A donor at the edge of a square quantum well in a magnetic field

An electron between hard walls at z = 0 and 1 has H = ½(p + A)² − 1/r, with r measured from z = 0 on the axis, and A = 2.5(−y, x), in effective atomic units. In the continuum, enclose E, the lowest level with L_z = 0, measured from ½π² + 2.5.

Bounds are rounded outwards (lower ones down, upper ones up), with the costs Δ rounded down, and θ and the lowest K up. Percentages come from the printed bounds, and the one after “at most” is rounded up.

With ρ the distance in the plane, 1/r ≤ 1/ρ, and dropping the diamagnetic term gives the two-dimensional level n = 1/2, E ≥ −2 − 2.5, the last term being B(L_z − 1)/2.

Subband n is sin(nπz). The next six subbands, 2, 3, 4, 5, 6 and 7, cost 3, 8, 15, 24, 35 and 48 times ½π² more than the lowest, or at least Δ = 14.8, 39.4, 74, 118, 172 and 236. Hydrogen's ground state and the diamagnetic inequality give ⟨1/r⟩ ≤ √(2⟨K⟩) for the whole kinetic energy K. The ratio of that bound to K's excess over the threshold falls as K grows. So in the higher subbands it is greatest at their lowest K, about 22.3, where it's √44.6/14.8 ≤ θ = 0.46. So 0.54Δ is left after the attraction. Let V(ρ) be the elements of 1/r from the lowest subband, with V₁ the diagonal one. Keeping that subband alone, the planar well of depth V₁ bounds E from above. Completing a square with each higher subband's remaining cost gives the deeper well W = V₁ + ΣV²/(0.54Δ), which bounds it from below. The table shows three of the V. Its W sums five, unrounded, and charges the rest of the variance to the sixth Δ.
ρ | 1/ρ | V₁ | V to 2 | V to 3 | V to 4 | variance of 1/r | W | 0.65/ρ − 0.5 + 3.125ρ²
0.04 | 25.0 | 2.40 | 1.1 | 0.60 | 0.43 | 2.0 | 2.57 | 15.8
0.06 | 16.7 | 2.36 | 1.0 | 0.54 | 0.37 | 1.7 | 2.52 | 10.3
0.09 | 11.1 | 2.30 | 0.96 | 0.46 | 0.29 | 1.3 | 2.43 | 6.75
0.1 | 10.0 | 2.28 | 0.94 | 0.43 | 0.27 | 1.2 | 2.40 | 6.03
0.2 | 5.00 | 2.04 | 0.67 | 0.22 | 0.11 | 0.51 | 2.10 | 2.88
0.3 | 3.33 | 1.81 | 0.47 | 0.10 | 0.043 | 0.24 | 1.84 | 1.95
0.4 | 2.50 | 1.60 | 0.34 | 0.044 | 0.019 | 0.12 | 1.62 | 1.63
0.6 | 1.67 | 1.28 | 0.18 | 0.0029 | 0.0062 | 0.031 | 1.29 | 1.71
0.9 | 1.11 | 0.966 | 0.077 | −0.0060 | 0.0031 | 0.0060 | 0.967 | 2.75
1 | 1.00 | 0.889 | 0.061 | −0.0059 | 0.0026 | 0.0037 | 0.890 | 3.28
The last column is proved to exceed W, so E ≥ −2.5 + 0.5 − 0.65²/(2·0.5²) ≥ −2.85. The mean squared separation along z is 1·(1/3 − 0.5/π²) ≈ 0.2827, so far out V₁ ≈ 1/ρ − 0.141/ρ³.

Fine staircases put V₁'s level between −1.4674 and −1.4592, so E ≤ −1.4592. All the V² add up to the variance of 1/r in the lowest subband, so W's sum can stop after a few terms, with the remainder charged to the next Δ:
terms | next Δ | lower | gap/binding | seconds
0 | 14.8 | −1.4928 | 2.3% | 0.4
1 | 39.4 | −1.4902 | 2.1% | 0.4
2 | 74 | −1.4899 | 2.1% | 0.4
3 | 118 | −1.4898 | 2.1% | 0.4
5 | 236 | −1.4898 | 2.1% | 0.4
So one subband misses at most 2.1% of the binding energy, which is taken at the upper bound. The staircases' own error is 27% of the last gap.

The one-subband state has ⟨ρ⟩ ≈ 0.521 and ⟨V₁⟩ ≈ 1.49, and ⟨V²⟩/Δ is 0.17/14.8 ≈ 0.011 for 2, 0.020/39.4 ≈ 5.1e-4 for 3, 0.0073/74 ≈ 9.9e-5 for 4, 0.0026/118 ≈ 2.2e-5 for 5 and 0.0013/172 ≈ 7.6e-6 for 6 (uncertified).

Scaling the whole geometry, with each E measured from its own subband:
width | θ | lower | upper | gap/binding
0.3 | 0.13 | −2.40830 | −2.40214 | 0.26%
0.6 | 0.27 | −1.8849 | −1.8711 | 0.74%
0.8 | 0.36 | −1.6595 | −1.6388 | 1.3%
1 | 0.46 | −1.4898 | −1.4592 | 2.1%
1.2 | 0.56 | −1.3603 | −1.3154 | 3.4%